Quantum Max Cut on a 4-regular graph with 9 vertices and 18 edges, with weights

On 9 qubits, hᵢⱼ = (1 − SWAPᵢⱼ)/2 projects on a singlet. Bound the top eigenvalue λ of Σ w hᵢⱼ over the 18 edges:
w = 3 on 6–7, 6–9, 7–8, 8–9
w = 2 on 1–2, 1–3, 1–8, 1–9, 2–3, 2–4, 2–5, 3–4, 3–6, 4–5, 4–8, 5–6, 5–7, 7–9

Bounds are rounded outwards (lower ones down, upper ones up). Percentages come from the printed bounds, and the share of λ that the matching achieves is rounded down.

Any state's score bounds λ from below. A maximum cut, {1,2,4,6,7} | {3,5,8,9}, misses 1–2, 2–4, 6–7, 8–9, and scores 30/2 as a product state. Singlets on the matching 1–2, 4–5, 6–7, 8–9 leave 1/4 on the other edges, and score 10 + 30/4 = 17.5.

From above, a star of d edges has Σh ≤ (d+1)/2, so the positive parts of 2⟨h⟩ − 1 form a fractional matching. Its dual, yᵢ + yⱼ ≥ w with y = 2 on {7,9} and 1 on {1…6,8}, gives λ ≤ (40 + 11)/2 = 25.5.

Squares of Hermitian operators are nonnegative, and expand by h² = h and {hᵢⱼ, hᵢₖ} = (hᵢⱼ + hᵢₖ − hⱼₖ)/2. Images are under (1 5)(3 4)(6 8)(7 9).
  (7 − 4h₁₂ − 2(h₁₃ + h₁₈) − 3h₁₉)² = 49 − 26h₁₂ − 15(h₁₃ + h₁₈) − 21h₁₉ − 4(h₂₃ + h₂₈) − 6h₂₉ − 2h₃₈ − 3(h₃₉ + h₈₉), weight 1, 2 images
  (2 − (h₁₂ + h₂₃ + h₂₄ + h₂₅))² = 4 − 1.5(h₁₂ + h₂₃ + h₂₄ + h₂₅) − 0.5(h₁₃ + h₁₄ + h₁₅ + h₃₄ + h₃₅ + h₄₅), weight 34
  (7 − 2h₁₃ − h₂₃ − 4h₃₄ − 3h₃₆)² = 49 − 16h₁₃ − 8.5h₂₃ − 28h₃₄ − 22.5h₃₆ − h₁₂ − 4h₁₄ − 3h₁₆ − 2h₂₄ − 1.5h₂₆ − 6h₄₆, weight 3, 2 images
  (8 − 2h₁₈ − 3(h₄₈ + h₈₉) − 5h₇₈)² = 64 − 17h₁₈ − 24(h₄₈ + h₈₉) − 35h₇₈ − 3(h₁₄ + h₁₉) − 5h₁₇ − 7.5(h₄₇ + h₇₉) − 4.5h₄₉, weight 5, 2 images
  (7 − 3(h₁₉ + h₈₉) − 4h₆₉ − 2h₇₉)² = 49 − 19.5(h₁₉ + h₈₉) − 24h₆₉ − 14h₇₉ − 6(h₁₆ + h₆₈) − 3(h₁₇ + h₇₈) − 4.5h₁₈ − 4h₆₇, weight 4, 2 images
  (3 − 2(h₁₂ + h₁₃ + h₂₃))² = 9 − 6(h₁₂ + h₁₃ + h₂₃), weight 18, 2 images
  (3 − 2(h₁₈ + h₁₉ + h₈₉))² = 9 − 6(h₁₈ + h₁₉ + h₈₉), weight 12, 2 images
The weighted sum is ≥ 0, with constant 2×49 + 34×4 + 2×3×49 + 2×5×64 + 2×4×49 + 2×18×9 + 2×12×9 = 2100. Dropping non-edges, each coefficient of −h should reach 94w:
  1–2, 2–5: 26 + 34×1.5 + 3×1 + 18×6 = 188
  1–3, 4–5: 15 + 34×0.5 + 3×16 + 18×6 = 188
  1–8, 5–6: 15 + 5×17 + 4×4.5 + 12×6 = 190
  1–9, 5–7: 21 + 5×3 + 4×19.5 + 12×6 = 186, short by 2 each
  2–3, 2–4: 4 + 34×1.5 + 3×8.5 + 3×2 + 18×6 = 194.5
  3–4: 34×0.5 + 2×3×28 = 185, short by 3
  3–6, 4–8: 3×22.5 + 5×24 = 187.5, short by 0.5 each
  6–7, 8–9: 3 + 5×24 + 4×4 + 4×19.5 + 12×6 = 289
  6–9, 7–8: 5×35 + 4×24 + 4×3 = 283
  7–9: 2×5×7.5 + 2×4×14 = 187, short by 1
Since h ≤ 1, λ ≤ (2100 + 9)/94 < 22.4362.

Diagonalization certifies 19.93596 ≤ λ ≤ 19.93597. Measured from the lower end, the stars are 28% off and these squares 13%. At level k of a hierarchy, a semidefinite program finds the best sum of squares of degree-k polynomials in Paulis or swaps:
  Pauli level 1 (20 moments): λ ≤ 26.9393, 35% off
  swap level 1 (218 moments): λ ≤ 20.8075, 4.4% off
  Pauli level 2 (218 moments): λ ≤ 20.4810, 2.7% off
  swap level 1 plus products of two edges (891 moments, 1 s): λ ≤ 19.93597, <0.001% off

Uncertified ⟨h⟩ at swap level 1 (in brackets, the top eigenstate), for one edge of each symmetry class: 0.55 (0.59) on 1–2, 0.56 (0.46) on 1–3, 0.40 (0.39) on 1–8, 0.55 (0.35) on 1–9, 0.36 (0.40) on 2–3, 0.66 (0.68) on 3–4, 0.54 (0.41) on 3–6, 0.44 (0.51) on 6–7, 0.76 (0.84) on 6–9, 0.21 (0.09) on 7–9. The relaxation puts 12.287 on the 36 pairs within {1…9}, where a total spin ≥ 1/2 allows (9 − 1)(9 + 3)/8 = 12. That constraint alone gives 20.5046, closing 35% of the gap.

Total spin 9/2 scores 0. For each lower total spin S, the top eigenvalue, and its bound from swap level 1 with ⟨hS²⟩ = S(S+1)⟨h⟩ imposed:
  S = 7/2, irrep [8,1], dimension 9 − 1 = 8: x/2 ≈ 7.685, where x⁴ − 40x³ + 568x² − 3352x + 6768 = 0; bound 7.696
  S = 5/2, irrep [7,2], dimension 36 − 9 = 27: 13.549; bound 13.958
  S = 3/2, irrep [6,3], dimension 84 − 36 = 48: 17.777; bound 18.161
  S = 1/2, irrep [5,4], dimension 126 − 84 = 42: 19.936; bound 20.487
Only S = 1/2 has a bound reaching λ.

By the printed squares alone, the matching achieves 17.5/22.4362 ≥ 77.9% of λ.